Local energies for hard-core bosons on a tree of five sites

The bonds ⟨ij⟩ are 1–2, 2–3, 2–4, 4–5. N bosons, at most one to a site, have H = Σ [V nᵢnⱼ − t(bᵢ†bⱼ + bⱼ†bᵢ)]. Enclose the lowest eigenvalue E₀ for
  (a) N = 2; t = 2; V = 1
  (b) N = 2; t = 1 on 1–2, 2–3 and 2 elsewhere; V = 3 on 2–4, 2 on 4–5 and 6 elsewhere
  (c) N = 2; t = 1 on 1–2, 2–3 and 2 elsewhere; V = −4 on 2–4 and 1 elsewhere

Bounds are rounded outwards (lower ones down, upper ones up). Percentages come from the rounded numbers as printed.

(a) No off-diagonal element is positive, so by Perron–Frobenius some ground state is nonnegative and has every symmetry. Up to the site permutation (1 3), the amplitudes (with their weights) are ψ₁ on 11000 (2), ψ₂ on 10100 (1), ψ₃ on 10010 (2), ψ₄ on 10001 (2), ψ₅ on 01010 (1), ψ₆ on 01001 (1), ψ₇ on 00011 (1). The weight w counts the configurations that share an amplitude. H is symmetric for the squared norm Σ wψ², and ⟨H⟩ = Σ wψ(Hψ)/Σ wψ². On the amplitudes, H acts as
  (Hψ)₁ = ψ₁ − 2ψ₂ − 2ψ₃
  (Hψ)₂ = −4ψ₁
  (Hψ)₃ = −2ψ₁ − 2ψ₄ − 2ψ₅
  (Hψ)₄ = −2ψ₃ − 2ψ₆
  (Hψ)₅ = −4ψ₃ + ψ₅ − 2ψ₆
  (Hψ)₆ = −4ψ₄ − 2ψ₅ − 2ψ₇
  (Hψ)₇ = −2ψ₆ + ψ₇
The row sums are −3, −4, −6, −4, −5, −8, −1, so E₀ ≥ −8 (Gershgorin).

For any positive ψ, the lowest level is a weighted average of the entry-by-entry ratios Hψ/ψ, as the overlap of ψ with that nonnegative ground state shows. So the least ratio is a lower bound (Barta), while ⟨H⟩ is an upper bound. ψ = (2, 2, 4, 4, 5, 6, 2) gives Hψ = (−10, −8, −22, −20, −23, −30, −10), with ratios −5, −4, −5.5, −5, −4.6, −5, −5. The least gives E₀ ≥ −11/2 = −5.5, and ⟨H⟩ = (−40 − 16 − 176 − 160 − 115 − 180 − 20)/(8 + 4 + 32 + 32 + 25 + 36 + 4) = −707/141 ≤ −5.0141.

ψ = (6, 5, 12, 11, 13, 16, 6) gives Hψ = (−28, −24, −60, −56, −67, −82, −26), with ratios of about −4.67, −4.8, −5, −5.09, −5.15, −5.125, −4.33. The least gives E₀ ≥ −67/13 ≥ −5.1539, and ⟨H⟩ = (−336 − 120 − 1440 − 1232 − 871 − 1312 − 156)/(72 + 25 + 288 + 242 + 169 + 256 + 36) = −5467/1088 ≤ −5.0248.

ψ = (16, 13, 35, 33, 39, 48, 16) gives Hψ = (−80, −64, −176, −166, −197, −242, −80), with ratios of about −5, −4.92, −5.03, −5.03, −5.05, −5.04, −5. The least gives E₀ ≥ −197/39 ≥ −5.0513, and ⟨H⟩ = (−2560 − 832 − 12320 − 10956 − 7683 − 11616 − 1280)/(512 + 169 + 2450 + 2178 + 1521 + 2304 + 256) ≤ −5.0316.

Hence −5.0513 ≤ E₀ ≤ −5.0316, a gap of 0.39% of the trial energy's depth below the best unsymmetrized configuration (at 0). Numerically (uncertified) E₀ ≈ −5.0318, so the lower bound has 99% of the slack.

(b) Now
  (Hψ)₁ = 6ψ₁ − ψ₂ − 2ψ₃
  (Hψ)₂ = −2ψ₁
  (Hψ)₃ = −2ψ₁ − 2ψ₄ − ψ₅
  (Hψ)₄ = −2ψ₃ − ψ₆
  (Hψ)₅ = −2ψ₃ + 3ψ₅ − 2ψ₆
  (Hψ)₆ = −2ψ₄ − 2ψ₅ − 2ψ₇
  (Hψ)₇ = −2ψ₆ + 2ψ₇
The row sums are 3, −2, −5, −3, −1, −6, 0, so E₀ ≥ −6.

ψ = (1, 1, 4, 4, 3, 5, 2) gives Hψ = (−3, −2, −13, −13, −9, −18, −6), with ratios −3, −2, −3.25, −3.25, −3, −3.6, −3. The least gives E₀ ≥ −18/5 = −3.6, and ⟨H⟩ = (−6 − 2 − 104 − 104 − 27 − 90 − 12)/(2 + 1 + 32 + 32 + 9 + 25 + 4) = −23/7 ≤ −3.2857.

ψ = (3, 2, 12, 12, 9, 16, 6) gives Hψ = (−8, −6, −39, −40, −29, −54, −20), with ratios of about −2.67, −3, −3.25, −3.33, −3.22, −3.375, −3.33. The least gives E₀ ≥ −27/8 = −3.375, and ⟨H⟩ = (−48 − 12 − 936 − 960 − 261 − 864 − 120)/(18 + 4 + 288 + 288 + 81 + 256 + 36) = −3201/971 ≤ −3.2966.

ψ = (15, 10, 64, 66, 49, 90, 34) gives Hψ = (−48, −30, −211, −218, −161, −298, −112), with ratios of about −3.2, −3, −3.30, −3.30, −3.29, −3.31, −3.29. The least gives E₀ ≥ −149/45 ≥ −3.3112, and ⟨H⟩ = (−1440 − 300 − 27008 − 28776 − 7889 − 26820 − 3808)/(450 + 100 + 8192 + 8712 + 2401 + 8100 + 1156) ≤ −3.2991.

Hence −3.3112 ≤ E₀ ≤ −3.2991, a gap of 0.37% of the trial energy's depth below the best unsymmetrized configuration (at 0). Numerically E₀ ≈ −3.2993, so the lower bound has 98% of the slack.

(c) Now
  (Hψ)₁ = ψ₁ − ψ₂ − 2ψ₃
  (Hψ)₂ = −2ψ₁
  (Hψ)₃ = −2ψ₁ − 2ψ₄ − ψ₅
  (Hψ)₄ = −2ψ₃ − ψ₆
  (Hψ)₅ = −2ψ₃ − 4ψ₅ − 2ψ₆
  (Hψ)₆ = −2ψ₄ − 2ψ₅ − 2ψ₇
  (Hψ)₇ = −2ψ₆ + ψ₇
The row sums are −2, −2, −5, −3, −8, −6, −1, so E₀ ≥ −8.

ψ = (1, 1, 2, 1, 4, 2, 1) gives Hψ = (−4, −2, −8, −6, −24, −12, −3), with ratios −4, −2, −4, −6, −6, −6, −3. The least gives E₀ ≥ −6, and ⟨H⟩ = (−8 − 2 − 32 − 12 − 96 − 24 − 3)/(2 + 1 + 8 + 2 + 16 + 4 + 1) = −177/34 ≤ −5.2058.

ψ = (2, 1, 6, 4, 20, 10, 4) gives Hψ = (−11, −4, −32, −22, −112, −56, −16), with ratios of about −5.5, −4, −5.33, −5.5, −5.6, −5.6, −4. The least gives E₀ ≥ −28/5 = −5.6, and ⟨H⟩ = (−44 − 4 − 384 − 176 − 2240 − 560 − 64)/(8 + 1 + 72 + 32 + 400 + 100 + 16) = −3472/629 ≤ −5.5198.

ψ = (7, 3, 21, 14, 72, 35, 11) gives Hψ = (−38, −14, −114, −77, −400, −194, −59), with ratios of about −5.43, −4.67, −5.43, −5.5, −5.56, −5.54, −5.36. The least gives E₀ ≥ −50/9 ≥ −5.5556, and ⟨H⟩ = (−532 − 42 − 4788 − 2156 − 28800 − 6790 − 649)/(98 + 9 + 882 + 392 + 5184 + 1225 + 121) ≤ −5.5311.

Hence −5.5556 ≤ E₀ ≤ −5.5311, a gap of 1.6% of the trial energy's depth below the best unsymmetrized configuration (at −4). Numerically E₀ ≈ −5.5319, so the lower bound has 97% of the slack.